A one-dimensional cluster A₃B₂ with contact forces

The real line holds three bosons A of mass 2 and two bosons B of mass 1. H = Σpᵢ²/2mᵢ + Σgᵢⱼδ(xᵢ − xⱼ) over ten pairs (ħ = 1), where g(AA) = −3, g(AB) = −4 and g(BB) = −1. Is A₃B₂ stable, and where is the bottom E of its spectrum?

Decimal bounds, including those on the margin of stability, are rounded outwards (lower ones down, upper ones up). Percentages come from the printed bounds.

A pair of reduced mass μ has the cusp exp(−κ|x|), with κ = −μg: κ(AA) = 3 × 1 = 3, κ(AB) = 4 × 2/3 = 8/3 and κ(BB) = 1 × 1/2 = 1/2. So A₂ is bound at −½ × 3 × 3 = −9/2, AB is bound at −½ × 8/3 × 4 = −16/3 and B₂ is bound at −½ × 1/2 × 1 = −1/4.

Hall–Post: the internal kinetic energy is the sum of the pairs' relative ones with weights (mᵢ + mⱼ)/8, and each weight divides that pair's energy. That gives E ≥ −3 × (9/2)/(1/2) − 6 × (16/3)/(3/8) − (1/4)/(1/4) = −340/3 ≥ −113.3334.

Barta: E is at least the least Hψ/ψ of any positive ψ. The product ψ of the ten cusps cancels every δ, and decays in each gap at the rate a = Σκ of the pairs spanning it. With vᵢ = −∂ᵢ ln ψ/mᵢ, the six orderings up to reflection have
ordering | a | v | Hψ/ψ = −Σ½mv² | probability
AAABB | 34/3, 50/3, 16, 17/2 | −17/3, −8/3, 1/3, 15/2, 17/2 | −289/9 − 64/9 − 1/9 − 225/8 − 289/8 = −1243/12 | 0.1811
AABAB | 34/3, 50/3, 29/2, 17/2 | −17/3, −8/3, 13/6, 3, 17/2 | −289/9 − 64/9 − 169/72 − 9 − 289/8 = −3121/36 | 0.1999
AABBA | 34/3, 50/3, 29/2, 34/3 | −17/3, −8/3, 13/6, 19/6, 17/3 | −289/9 − 64/9 − 169/72 − 361/72 − 289/9 = −2833/36 | 0.1499
ABAAB | 34/3, 29/2, 29/2, 17/2 | −17/3, −19/6, 0, 3, 17/2 | −289/9 − 361/72 − 9 − 289/8 = −329/4 | 0.2297
ABABA | 34/3, 29/2, 29/2, 34/3 | −17/3, −19/6, 0, 19/6, 17/3 | −289/9 − 361/72 − 361/72 − 289/9 = −297/4 | 0.0862
BAAAB | 17/2, 29/2, 29/2, 17/2 | −17/2, −3, 0, 3, 17/2 | −289/8 − 9 − 9 − 289/8 = −361/4 | 0.1532
The least value, in AAABB, proves E ≥ −1243/12 ≥ −103.5834. The probabilities go as 1/Πa, halved for ABABA and BAAAB with no separate mirror image, and averaging with their unrounded values gives E ≤ −87.0057.

The v need not be a gradient. Squaring ∂ᵢ + mᵢvᵢ proves E ≥ −max Σ½mv² whenever the separation speeds of two neighbours, before and after their exchange, add up to at least −2g: 6 for AA, 8 for AB and 2 for BB. The optimum rounds to this, with v reversed and negated in mirror images.
ordering | v | Σ½mv²
AAABB | −5.4, −2.4, 0.6, 6.71, 7.71 | 87.5141
AABAB | −5.72, −2.72, 1.62, 3.51, 8.2 | 87.3691
AABBA | −5.84, −2.84, 1.94, 2.94, 6.25 | 87.4373
ABAAB | −6.04, −3.37, 0.29, 3.29, 8.3 | 87.51325
ABABA | −6.21, −3.22, 0, 3.22, 6.21 | 87.4966
BAAAB | −8.33, −3, 0, 3, 8.33 | 87.3889
In ABAAB, for instance, AB has 2.67 + 5.33 = 8 with BAAAB, BA has 3.66 + 4.34 = 8 with AABAB, AA has 2 × 3 = 6 and AB has 5.01 + 2.99 = 8 with ABABA. Hence E ≥ −87.5141.

For an upper bound, let the rate in a gap depend freely on the two groups that it separates: a = 11.6 for A–A₂B₂, 8.2 for B–A₃B, 16.7 for A₂–AB₂, 14.8 for AB–A₂B and 15.1 for B₂–A₃.
ordering | probability, rounded to sum to 1 | v | Σ½mv² | contacts Σga
AAABB | 0.1956 | −5.8, −2.55, 0.8, 6.9, 8.2 | 98.21 | −34.8 − 50.1 − 60.4 − 8.2 = −153.5
AABAB | 0.1995 | −5.8, −2.55, 1.9, 3.3, 8.2 | 86.46 | −34.8 − 66.8 − 59.2 − 32.8 = −193.6
AABBA | 0.1410 | −5.8, −2.55, 1.9, 3.2, 5.8 | 80.71 | −34.8 − 66.8 − 14.8 − 46.4 = −162.8
ABAAB | 0.2251 | −5.8, −3.2, 0, 3.3, 8.2 | 83.27 | −46.4 − 59.2 − 44.4 − 32.8 = −182.8
ABABA | 0.0796 | −5.8, −3.2, 0, 3.2, 5.8 | 77.52 | −46.4 − 59.2 − 59.2 − 46.4 = −211.2
BAAAB | 0.1592 | −8.2, −3.3, 0, 3.3, 8.2 | 89.02 | −32.8 − 44.4 − 44.4 − 32.8 = −154.4
The unrounded entries give E ≤ −87.2186, and sums of 3, 8 and 24 such functions, with identical particles told apart and then symmetrized, give −87.2699, −87.2983 and −87.3176 (4.6 s).

Against E ≤ −87.3176, relative gaps are 30% for Hall–Post, 19% for Barta and 0.16% for the unrounded v, whose bound is −87.4533 (10 ms). Uncertified, the optimum's multipliers (and the trial state) give probability 0.220 (0.224) to ABAAB, 0.213 (0.203) to AAABB and 0.201 (0.202) to AABAB, the trial state's three likeliest orderings, while ⟨δ⟩ is 5.77 (5.82) for AA, 4.97 (4.94) for AB and 3.69 (3.69) for BB.

The same bound on the fragments gives thresholds of at least −49.6676 for B + A₃B, at least −40.2301 for A + A₂B₂, at least −25.7389 for AB + A₂B, −73/4 for B₂ + A₃ and at least −17.0429 for A₂ + AB₂. So A₃B₂ is stable, by at least 37.6500, or about 43% of |E|.